Weighted cluster bounds for the spinless t–V model on the ladder with unequal legs at n = 1/2

Spinless fermions move on an infinite one-dimensional lattice with sites A and B in each cell. Each cell's bonds, with the far end's cell offset in brackets, are of three types:
  α (one leg): A–A(1), with t = 1, V = 1.5
  β (the other leg): B–B(1), with t = 0.7, V = 1.05
  γ (rungs): A–B, with t = 1, V = 1.5
Each site has three bonds.

  H = Σ_bonds [−t T_ij + V q_i q_j],

with T_ij = c†_i c_j + h.c. and q_i = n_i − ½. There are n = 1/2 fermions per site, or 1 per cell, and e is the ground-state energy per site. How well do clusters of 2 to 14 sites bound e from below?

Bounds are rounded outwards (lower ones down, upper ones up). Unless stated otherwise, gaps and percentages come from the printed numbers.

Single bonds. First write H as a sum of two-site operators h.
  α, 1 per cell (1 = A, 2 = A): h = −T_12 + 1.5 q_1 q_2. With N = 0 to 2 fermions the lowest levels are 0.375, −1.375 and 0.375.
  β, 1 per cell (1 = B, 2 = B): h = −0.7 T_12 + 1.05 q_1 q_2. The levels are 0.2625, −0.9625 and 0.2625.
  γ, 1 per cell (1 = A, 2 = B): the same h as α.
The minima add, so e ≥ [−1.375 − 0.9625 − 1.375]/2 ≥ −1.8563.

Upper bounds come from trial states. Uncorrelated sites, filled at random, have energy 0. A Hartree–Fock state in a doubled cell (densities that differ by up to 0.73 on equivalent sites) gives e ≤ −0.83437. Matrix-product states of bond dimension 16 and 40 give e ≤ −0.83954 and −0.83959. A gap is the distance from a lower bound to −0.83959, relative to the energy 0.83959 gained over the uncorrelated sites.

Anderson's clusters. Averaging a ground state over the lattice's symmetries keeps its energy and gives equivalent terms equal means. So if a cluster operator h has the same total coefficient, for each type of term, as one cell of H, then 2e = ⟨h⟩, which is at least the lowest level λ of h over all sectors of particle number. Particle–hole symmetry makes a chemical potential unnecessary. A cluster's means refer to the lowest state of h, or to a mixture if there are several. Several clusters (I, II, …) may share h, and then their λ add. In equal sharing, each of them counts once for every symmetric copy that it has per cell. The table gives the lower bound on e when each total is shared equally, and when the shares are optimized. Sites are named by position, so B1 is site B of cell 1.
row | sites | shape | bonds | largest sector | equal weights | optimized | gap | seconds
(a) | A0 B0 A1; A0 B0 B1 | path; path | 1α 1γ; 1β 1γ | 3 | −1.30432 | −1.29946 | 55% | <0.1
(b) | A0 B0 A1 B1 | 4-ring | 1α 1β 2γ | 6 | −1.18919 | −1.18919 | 42% | <0.1
(c) | A0 B0 A1 B1 A2 | 4-ring, one dangling site | 2α 1β 2γ | 10 | −1.01607 | −1.00098 | 19% | <0.1
(d) | A0 B0 A1 B1 A2 B2 | two 4-rings | 2α 2β 3γ | 20 | −1.00929 | −0.94747 | 13% | <0.1
(e) | A0 B0 A1 B1 A2 B2 A3 | two 4-rings, one dangling site | 3α 2β 3γ | 35 | −0.94534 | −0.90205 | 7.4% | 0.2
(f) | A0 B0 A1 B1 A2 B2 A3 B3 | three 4-rings | 3α 3β 4γ | 70 | −0.93214 | −0.87608 | 4.3% | 0.2
(g) | A0 B0 A1 B1 A2 B2 A3 B3 A4 | three 4-rings, one dangling site | 4α 3β 4γ | 126 | −0.91521 | −0.87025 | 3.7% | 0.4
(h) | A0 B0 A1 B1 A2 B2 A3 B3 A4 B4 | four 4-rings | 4α 4β 5γ | 252 | −0.90379 | −0.85815 | 2.2% | 0.3
(i) | A0 B0 A1 B1 A2 B2 A3 B3 A4 B4 A5 B5 | five 4-rings | 5α 5β 6γ | 924 | −0.89762 | −0.85284 | 1.6% | 1
(j) | A0 B0 A1 B1 A2 B2 A3 B3 A4 B4 A5 B5 A6 B6 | six 4-rings | 6α 6β 7γ | 3432 | −0.88629 | −0.84784 | 0.98% | 7
Optimized, (f) with 8 sites beats every equal-weight row.

Number the sites as listed, from 1. Row (a) has bonds α 13, γ 12 in I and β 23, γ 12 in II. Its optimized weights round to
  h on I = −T_13 − 0.59 T_12 + 1.5 q_1 q_3 + 0.88 q_1 q_2.
  h on II = −0.7 T_23 − 0.41 T_12 + 1.05 q_2 q_3 + 0.62 q_1 q_2.
With 0, 1, 2, … fermions the lowest levels are about 0.59, −1.529, −1.529, 0.59 on I; 0.42, −1.070, −1.070, 0.42 on II. The proved minima give e ≥ [−1.52932 − 1.06961]/2 ≥ −1.29947. Keeping more decimals of the minima gives −1.29946.

Row (c) has bonds α 13 35, β 24, γ 12 34. Its optimized weights round to
  h = −0.43 T_13 − 0.57 T_35 − 0.7 T_24 − 0.47 T_12 − 0.53 T_34 + 1.46 q_1 q_3 + 0.04 q_3 q_5 + 1.05 q_2 q_4 + 0.26 q_1 q_2 + 1.24 q_3 q_4.
The levels are about 1.01, −1.19, −2.002, −2.002, −1.19, 1.01. The proved minimum gives e ≥ −2.00198/2 = −1.00099. A separate certificate, not shown, has less rounded coefficients, and its own minimum over all particle numbers gives −1.00098.

Row (d) has bonds α 13 35, β 24 46, γ 12 34 56. Its optimized weights round to
  h = −(T_13 + T_35)/2 − 0.7(T_24 + T_46)/2 − 0.41(T_12 + T_56)/2 − 0.59 T_34 + 1.5(q_1 q_3 + q_3 q_5)/2 + 1.05(q_2 q_4 + q_4 q_6)/2 − 0.16(q_1 q_2 + q_5 q_6)/2 + 1.66 q_3 q_4.
The levels are about 1.01, −1.28, −1.68, −1.895, −1.68, −1.28, 1.01. The proved minimum gives e ≥ −1.89493/2 ≥ −0.94747.

Row (g) has bonds α 13 35 57 79, β 24 46 68, γ 12 34 56 78. In its certificate, h is the sum over rows of the coefficient times the average of the operators.
operators | equal share | mean at equal shares (uncertified) | optimized coefficient, rounded
T_ij on α bonds, total −1:
  T_13 | 1/4 | 0.43 | −0.22
  T_35 | 1/4 | 0.61 | −0.4
  T_57 | 1/4 | 0.30 | −0.31
  T_79 | 1/4 | 0.73 | −0.07
T_ij on β bonds, total −0.7:
  T_24 | 1/3 | 0.47 | −0.17
  T_46 | 1/3 | 0.48 | −0.29
  T_68 | 1/3 | 0.54 | −0.24
T_ij on γ bonds, total −1:
  T_12 | 1/4 | 0.63 | −0.08
  T_34 | 1/4 | 0.21 | −0.35
  T_56 | 1/4 | 0.30 | −0.41
  T_78 | 1/4 | 0.42 | −0.16
q_i q_j on α bonds, total 1.5:
  q_1 q_3 | 1/4 | −0.13 | 0.28
  q_3 q_5 | 1/4 | −0.18 | 0.63
  q_5 q_7 | 1/4 | −0.09 | 0.46
  q_7 q_9 | 1/4 | −0.19 | 0.13
q_i q_j on β bonds, total 1.05:
  q_2 q_4 | 1/3 | −0.14 | 0.15
  q_4 q_6 | 1/3 | −0.14 | 0.67
  q_6 q_8 | 1/3 | −0.16 | 0.23
q_i q_j on γ bonds, total 1.5:
  q_1 q_2 | 1/4 | −0.18 | −0.1
  q_3 q_4 | 1/4 | −0.11 | 0.69
  q_5 q_6 | 1/4 | −0.12 | 0.83
  q_7 q_8 | 1/4 | −0.12 | 0.08
The levels are about 1.01, −0.63, −1.37, −1.69, −1.741, −1.741, −1.69, −1.37, −0.63, 1.01. The proved minimum gives e ≥ −1.74058/2 = −0.87029. A separate certificate with less rounded coefficients gives −0.87025. Equal weights let ⟨T_79⟩ exceed ⟨T_57⟩ by 0.43, and the optimum brings both to about 0.48.

Reweighting (g) gains 0.04496, or 59% of its gap at equal weights. By the unrounded bounds of separate runs, reweighting only T_ij gives 64% of that gain and only q_i q_j gives 54%.

The gap 0.03066 of (g) splits among the terms of H by the difference of their uncertified means:
term | coefficient per site | mean in the bound | in the best trial state | part of the gap
T_ij on α bonds | −0.5 | 0.4828 | 0.4077 | 0.0376
T_ij on β bonds | −0.35 | 0.4565 | 0.3528 | 0.0363
T_ij on γ bonds | −0.5 | 0.3766 | 0.4021 | −0.0128
q_i q_j on α bonds | 0.75 | −0.1405 | −0.1479 | −0.0056
q_i q_j on β bonds | 0.525 | −0.1461 | −0.1562 | −0.0053
q_i q_j on γ bonds | 0.75 | −0.1317 | −0.1577 | −0.0195

Result: −0.84784 ≤ e ≤ −0.83959, a gap of 0.98%. The lower bound comes from row (j), by a separate certificate that is not shown.